Weighted cluster bounds for the ionic t–V model on a two-dimensional net with triangles, hexagons and three sites per cell at n = 1/6

Spinless fermions move on an infinite two-dimensional lattice with sites A, B and C in each cell. Each cell's bonds, with the far end's cell offset in brackets, are of five types:
  α: A–B, B–C(0,1)
  β: A–C
  γ: B–C, B–A(0,1)
  δ: A–C(0,1)
  ζ: B–B(1,1)
Coordination numbers are 4 for A and C, and 6 for B.

  H = Σ_bonds [−t T_ij + V n_i n_j] + Σ_sites ε n_i,

with T_ij = c†_i c_j + h.c. and n_i = c†_i c_i. Here t = 1 and V = −1; ε = −1 on A and C; ε = 1 on B. There are n = 1/6 fermions per site, or 1/2 per cell, and e is the ground-state energy per site. How well do clusters of 2 to 14 sites bound e from below?

Bounds are rounded outwards (lower ones down, upper ones up). Unless stated otherwise, gaps and percentages come from the printed numbers.

Single bonds. Sharing each site's terms equally among its bonds writes H − μ Σ n_i, with μ = −5, as a sum of two-site operators h.
  α, 2 per cell (1 = A, 2 = B): h = −T_12 − n_1 n_2 + (n_1 + n_2). With N = 0 to 2 fermions the lowest levels are 0, 0 and 1.
  β, 1 per cell (1 = A, 2 = C): the same h as α.
  γ, 2 per cell (1 = B, 2 = C): the same h as α.
  δ, 1 per cell (1 = A, 2 = C): the same h as α.
  ζ, 1 per cell (1 = B, 2 = B): the same h as α.
A cell has ⟨Σ n_i⟩ = 0.5, so e ≥ [2 × (0) + 0 + 2 × (0) + 0 + 0 − 5 × 0.5]/3 ≥ −0.8334.

Upper bounds come from trial states. Uncorrelated sites, filled at random so as to minimize just the on-site terms, have energy −5/24. A Hartree–Fock state with about equal densities on equivalent sites gives e ≤ −0.7016. Separate strips holding 13/14 of the bonds, in matrix-product states of bond dimension 50, give e ≤ −0.6961. A gap is the distance from a lower bound to −0.7016, relative to the energy −5/24 + 0.7016 ≈ 0.4933 gained over the uncorrelated sites.

Anderson's clusters. Averaging a ground state over the lattice's symmetries keeps its energy and gives equivalent terms equal means. The equivalent sites are A ~ C. So if a cluster operator h has the same total coefficient, for each type of term, as one cell of H − μ Σ n_i, then 3e − 0.5μ = ⟨h⟩, which is at least the lowest level λ of h over all sectors of particle number. Each bound has its own best μ, and a cluster's means refer to a mixture of the lowest states of h with the right density. Several clusters (I, II, …) may share h, and then their λ add. In equal sharing, each of them counts once for every symmetric copy that it has per cell. The table gives the lower bound on e when each total is shared equally, and when the shares are optimized. Sites are named by position, so B10 is site B of cell (1,0).
row | sites | shape | bonds | largest sector | equal weights | optimized | gap | seconds
(a) | A00 B00 C00; A00 B00 C01; A00 B00 B11 | triangle; triangle; path | 1α 1β 1γ; 2α 1δ; 1α 1ζ | 3 | −1.3022 | −0.8334 | 27% | 0.1
(b) | A00 B00 C00 C01; A00 B00 C01 B11 | two triangles; triangle, one dangling site | 2α 1β 1γ 1δ; 2α 1δ 1ζ | 6 | −1.0525 | −0.8334 | 27% | <0.1
(c) | A00 B00 C00 C01 B11 | two triangles, one dangling site | 2α 1β 1γ 1δ 1ζ | 10 | −0.9580 | −0.8334 | 27% | <0.1
(d) | A00 B00 C00 A01 C01 B11 | three triangles, one dangling site | 2α 2β 2γ 1δ 1ζ | 20 | −0.9649 | −0.8334 | 27% | <0.1
(e) | A00 B00 A01 B01 C01 B11 | three triangles, one dangling site | 3α 1β 2γ 1δ 1ζ | 20 | −0.9121 | −0.8334 | 27% | <0.1
(f) | A00 B00 C00 A01 B01 C01 B11 | four triangles, one dangling site | 3α 2β 3γ 1δ 1ζ | 35 | −0.8861 | −0.7972 | 19% | 0.2
(g) | A00 B00 A01 B01 C01 C02 B11 | four triangles, one dangling site | 4α 1β 2γ 2δ 1ζ | 35 | −0.9164 | −0.8036 | 21% | 0.2
(h) | B00 A01 B01 C01 A02 B02 C02 B12 | five triangles, one dangling site | 4α 2β 4γ 1δ 1ζ | 70 | −0.8495 | −0.7796 | 16% | 0.2
(i) | B00 B10 A11 B11 C11 A12 C12 B22 | four triangles, two dangling sites | 3α 2β 3γ 1δ 2ζ | 70 | −0.9105 | −0.7789 | 16% | 0.2
(j) | A00 B00 A01 B01 C01 B11 A12 B12 C12 | five triangles, four 6-rings | 5α 2β 4γ 1δ 2ζ | 126 | −0.8170 | −0.7896 | 18% | 0.3
(k) | B00 B10 A11 B11 C11 A12 B12 C12 B22 | five triangles, two dangling sites | 4α 2β 4γ 1δ 2ζ | 126 | −0.8559 | −0.7626 | 12% | 0.2
(l) | A00 B00 A01 B01 C01 A11 B11 A12 B12 C12 | six triangles, four 6-rings | 6α 2β 4γ 2δ 2ζ | 252 | −0.8133 | −0.7816 | 16% | 0.4
(m) | B00 A10 B10 A11 B11 C11 A12 B12 C12 B22 | six triangles, two dangling sites | 5α 2β 4γ 2δ 2ζ | 252 | −0.8471 | −0.7518 | 10% | 0.7
(n) | A00 B00 A01 B01 C01 C02 A11 B11 A12 B12 C12 C13 | eight triangles, four 6-rings | 8α 2β 4γ 4δ 2ζ | 924 | −0.8658 | −0.7678 | 13% | 0.8
(o) | B01 B10 A11 B11 C11 A12 B12 C12 A13 B13 C13 B23 | eight triangles, two dangling sites | 6α 3β 6γ 2δ 2ζ | 924 | −0.8469 | −0.7509 | 10% | 2
(p) | B00 A01 B01 C01 A02 B02 C02 B11 A12 B12 C12 A13 B13 C13 | ten triangles, eight 6-rings | 8α 4β 8γ 2δ 3ζ | 3432 | −0.7980 | −0.7523 | 10% | 3
(q) | B01 A10 B10 A11 B11 C11 A12 B12 C12 A13 B13 C13 C14 B23 | ten triangles, two dangling sites | 8α 3β 6γ 4δ 2ζ | 3432 | −0.8364 | −0.7474 | 9.3% | 11
With equal weights (d), (g), (i), (k), (m), (n), (o) and (q) each lose to some smaller cluster. Optimized, (f) with 7 sites beats every equal-weight row. At equal size, optimized (i) beats (h), (k) beats (j), (m) beats (l), (o) beats (n) and (q) beats (p) despite having fewer bonds.

Number the sites as listed, from 1. Row (k) has bonds α 25 34 48 67, β 35 68, γ 23 45 46 78, δ 38, ζ 14 49. In its certificate, at μ = −3.43, h is the sum over rows of the coefficient times the average of the operators.
operators | equal share | mean at equal shares (uncertified) | optimized coefficient, rounded
T_ij on α bonds, total −2:
  T_25, T_67 | 1/2 | 0.18 | −0.09
  T_34, T_48 | 1/2 | 0.42 | −1.91
T_ij on γ bonds, total −2:
  T_23, T_78 | 1/2 | 0.27 | −1.02
  T_45, T_46 | 1/2 | 0.30 | −0.98
n_i n_j on α bonds, total −2:
  n_2 n_5, n_6 n_7 | 1/2 | 0.005 | 0.09
  n_3 n_4, n_4 n_8 | 1/2 | 0.06 | −2.09
n_i n_j on γ bonds, total −2:
  n_2 n_3, n_7 n_8 | 1/2 | 0.01 | −0.79
  n_4 n_5, n_4 n_6 | 1/2 | 0.03 | −1.21
n_i on A and C, total 4.86:
  n_3, n_8 | 1/2 | 0.27 | 4.01
  n_5, n_6 | 1/2 | 0.12 | 0.85
n_i on B, total 4.43:
  n_1, n_9 | 2/5 | 0.04 | 0.29
  n_2, n_7 | 2/5 | 0.08 | 0.58
  n_4 | 1/5 | 0.32 | 3.56
The terms that leave no choice add −(T_35 + T_68)/2 − T_38 − (T_14 + T_49)/2 − (n_3 n_5 + n_6 n_8)/2 − n_3 n_8 − (n_1 n_4 + n_4 n_9)/2.
With 0, 1, 2, … fermions the lowest levels are about 0.00, −0.573, −0.567, −0.571, −0.524, −0.33, −0.11, 0.38, 1.61, 2.29. The proved minimum gives e ≥ [−0.5730 − 3.43 × 0.5]/3 ≥ −0.7627. A separate certificate, not shown, has less rounded coefficients, and its own minimum over all particle numbers gives −0.7626. Equal weights let ⟨n_4⟩ exceed ⟨n_1⟩ by 0.28, and the optimum brings both to about 0.13.

Reweighting (k) gains 0.0933, or 60% of its gap at equal weights. By the unrounded bounds of separate runs, reweighting only n_i gives 97% of that gain, only T_ij gives 28% and only n_i n_j gives 4%. Reweighting all but n_i gives 35%, all but T_ij gives 98% and all but n_i n_j gives over 99%.

The gap 0.0610 of (k) splits among the terms of H by the difference of their uncertified means:
term | coefficient per site | mean in the bound | in the best trial state | part of the gap
T_ij on α bonds | −2/3 | 0.2890 | 0.2804 | 0.006
T_ij on β bonds | −1/3 | 0.3551 | 0.3590 | −0.001
T_ij on γ bonds | −2/3 | 0.2620 | 0.2384 | 0.016
T_ij on δ bonds | −1/3 | 0.3459 | 0.3158 | 0.010
T_ij on ζ bonds | −1/3 | 0.1886 | 0.0831 | 0.035
n_i n_j on δ bonds | −1/3 | 0.0078 | 0.0110 | −0.001
n_i n_j on ζ bonds | −1/3 | 0.0101 | 0.0129 | −0.001
n_i on A and C | −2/3 | 0.1867 | 0.1895 | −0.002
n_i on B | 1/3 | 0.1266 | 0.1210 | −0.002
Three smaller terms, not listed, make up 0.001.

Result: −0.7474 ≤ e ≤ −0.7016, a gap of 9.3%. The lower bound comes from row (q), by a separate certificate that is not shown.